Casimir bounds for Fe₁₁ as a ring of 11 with third-neighbour bonds

All 11 sites are Fe³⁺ (s = 5/2). H = Σ J Sᵢ·Sⱼ over 22 bonds (model values, cm⁻¹):
J = 50 on 1–2, 1–11, 2–3, 3–4, 4–5, 5–6, 6–7, 7–8, 8–9, 9–10, 10–11
J = 20 on 1–4, 1–9, 2–5, 2–10, 3–6, 3–11, 4–7, 5–8, 6–9, 7–10, 8–11
Bound E₀, the lowest of its 3.6×10⁸ energies, by splitting H into solvable pieces.

Bounds are rounded outwards (lower ones down, upper ones up). Gaps, the slack and its shares come from the printed numbers.

If H is a sum of pieces, E₀ is at least the sum of their lowest eigenvalues. S(A) sums the spins on the sites A, so S(A)² = Σ s(s+1) + 2Σ Sᵢ·Sⱼ. Two such spins of sizes a and b, coupled to c (written a ⊗ b → c), have S(A)·S(B) = [c(c+1) − a(a+1) − b(b+1)]/2. Images are under the 22 symmetries generated by (2 11)(3 10)(4 9)(5 8)(6 7) and (1 2 3 4 5 6 7 8 9 10 11).

Minimizing each bond, E₀ ≥ −11×50×(5/2)×(5/2 + 1) − 11×20×(5/2)×(5/2 + 1) = −6737.5. That would need S₁·S(2,4,9,11) = −4×8.75 = −35, below its minimum −27.5.

A star is a site with some of its neighbours. A linear program shares the couplings among stars:
  10 S₁·S(2,4,9,11) ≥ −10×(5/2)×(10 + 1) = −275 [11 images]
  15 S₁·S(2,11) ≥ −15×(5/2)×(5 + 1) = −225 [11 images]
Pairs in several pieces get their full J: 2×15 + 2×10 = 50 on 1–2; 2×10 = 20 on 1–4 (and pairs equivalent by symmetry). So E₀ ≥ −11×275 − 11×225 = −5500. Bicliques such as S(1,3)·S(2,4,11) gain nothing.

S(A)², S(B)² and S(A)·S(B) commute, so mixed pieces are solvable too, bonded or not:
  11.5 S₁·S(2,4,9,11) + 1.6 S(2,4,9,11)² is least at 5/2 ⊗ 8 → 11/2: 11.5×(−22.5) + 1.6×72 = −143.55 [11 images]
  −S(1,4)·S(6,7,8) + 0.35 S(1,4)² + 0.5 S(6,7,8)² is least at 5 ⊗ 9/2 → 19/2: −22.5 + 0.35×30 + 0.5×24.75 = 0.375 [22 images]
  −1.2 S(1,6)·S(8,9,10) + 0.4 S(1,6)² + 0.65 S(8,9,10)² is least at 0 ⊗ 1/2 → 1/2: −1.2×0 + 0.4×0 + 0.65×0.75 = 0.4875 [11 images]
  10.2 S₁·S(2,11) − 4.25 S(2,11)² is least at 5/2 ⊗ 5 → 5/2: 10.2×(−15) − 4.25×30 = −280.5 [11 images]
Pairs in several pieces get their full J: 2×11.5 + 2×10.2 + 2×1.3 + 4×1 = 50 on 1–2; 3×3.2 + 1.3 + 2×1 − 2×1 − 2×1.2 − 8.5 = 0 on 1–3; 2×11.5 + 2×0.7 − 2×1 − 2×1.2 = 20 on 1–4; 2×3.2 − 4×1 − 2×1.2 = 0 on 1–5; 3.2 + 0.8 − 4×1 = 0 on 1–6 (and pairs equivalent by symmetry). Subtract the squares' s(s+1) terms, 55.55×8.75 = 486.0625. So E₀ ≥ −11×143.55 + 22×0.375 + 11×0.4875 − 11×280.5 − 486.0625 = −5137.

Any state's mean energy bounds E₀ from above. A collinear state with 2, 4, 6, 8, 10 down frustrates 1–9, 1–11, 2–10, 3–11 and gives −10×312.5 − 8×125 + 3×125 + 312.5 = −3437.5. In a coupled state Sᵢ acts as gᵢS(A) (projection theorem), with g = 1 at first. Joining A to B adds the energy K times the product S(A)·S(B), where K = Σ J gᵢgⱼ over the bonds between them:
  Align S(1,3,10) to 15/2: g = 1/3.
  Align S(2,11) to 5: g = 1/2.
  Align S(4,6) to 5: g = 1/2.
  Align S(7,9) to 5: g = 1/2.
  S(1,3,10) with S(2,11), 15/2 ⊗ 5 → 5/2: product (8.75 − 63.75 − 30)/2 = −42.5, K = 4×50×(1/3)×(1/2) + 2×20×(1/3)×(1/2) = 40, energy −1700; g scales by (63.75 − 42.5)/8.75 = 17/7 and −10/7.
  S(4,6) with S₅, 5 ⊗ 5/2 → 5/2: product (8.75 − 30 − 8.75)/2 = −15, K = 2×50×(1/2) = 50, energy −750; g scales by (30 − 15)/8.75 = 12/7 and −5/7.
  S(1,2,3,10,11) with S(4,5,6), 5/2 ⊗ 5/2 → 3: product (12 − 8.75 − 8.75)/2 = −2.75, K = 2×20×(17/21)×(6/7) + 20×(−5/7)×(−5/7) + 50×(17/21)×(6/7) = 3560/49, energy −9790/49; g scales by 1/2 and 1/2.
  S(1…6,10,11) with S₈, 3 ⊗ 5/2 → 11/2: product (35.75 − 12 − 8.75)/2 = 7.5, K = 2×20×(−5/14) = −100/7, energy −750/7; g scales by (12 + 7.5)/35.75 = 6/11 and 5/11.
  S(1…6,8,10,11) with S(7,9), 11/2 ⊗ 5 → 1/2: product (0.75 − 35.75 − 30)/2 = −32.5, K = 2×20×(17/77)×(1/2) + 2×20×(18/77)×(1/2) + 50×(18/77)×(1/2) + 2×50×(5/11)×(1/2) + 50×(17/77)×(1/2) = 475/11, energy −30875/22.
So E₀ ≤ −1700 − 750 − 9790/49 − 750/7 − 30875/22 < −4160.3, with S = 1/2.

method | certified E₀ | relative gap to −4732.6
22 bonds | ≥ −6737.5 | 42%
+ 121 stars | ≥ −5500.0 | 16%
+ 33 bicliques | ≥ −5500.0 | 16%
55 pieces as above | ≥ −5137.0 | 8.5%
best mixed pieces found on pairs, ≤ 6 connected sites, stars or bicliques (<0.1 s) | ≥ −5130.3 | 8.4%
SDP, ⟨O†O⟩ ≥ 0 for O linear in the spins (5 moments, <0.1 s) | ≥ −5878.2 | 24%
SDP, O quadratic (95 moments, 0.1 s) | ≥ −4784.4 | 1.1%
collinear | ≤ −3437.5 | 27%
coupled | ≤ −4160.3 | 12%
matrix-product state (80 multiplets kept, S = 1/2, 3 s) | ≤ −4732.6 | 0

Uncertified ⟨Sᵢ·Sⱼ⟩, averaged over images, in the matrix-product state (coupled state in brackets): −6.92 (−6.13) on 1–2, −4.22 (−3.59) on 1–4. The last split's slack, −4732.6 + 5137 = 404.4, divides among its pieces by how far their means in that state (from unrounded correlations) exceed their minima:
piece | mean | minimum | share with images
10.2 S₁·S(2,11) − 4.25 S(2,11)² | −259.5 | −280.5 | 57%
11.5 S₁·S(2,4,9,11) + 1.6 S(2,4,9,11)² | −137.3 | −143.55 | 17%
−S(1,4)·S(6,7,8) + 0.35 S(1,4)² + 0.5 S(6,7,8)² | 3.44 | 0.375 | 17%
−1.2 S(1,6)·S(8,9,10) + 0.4 S(1,6)² + 0.65 S(8,9,10)² | 3.9 | 0.4875 | 9%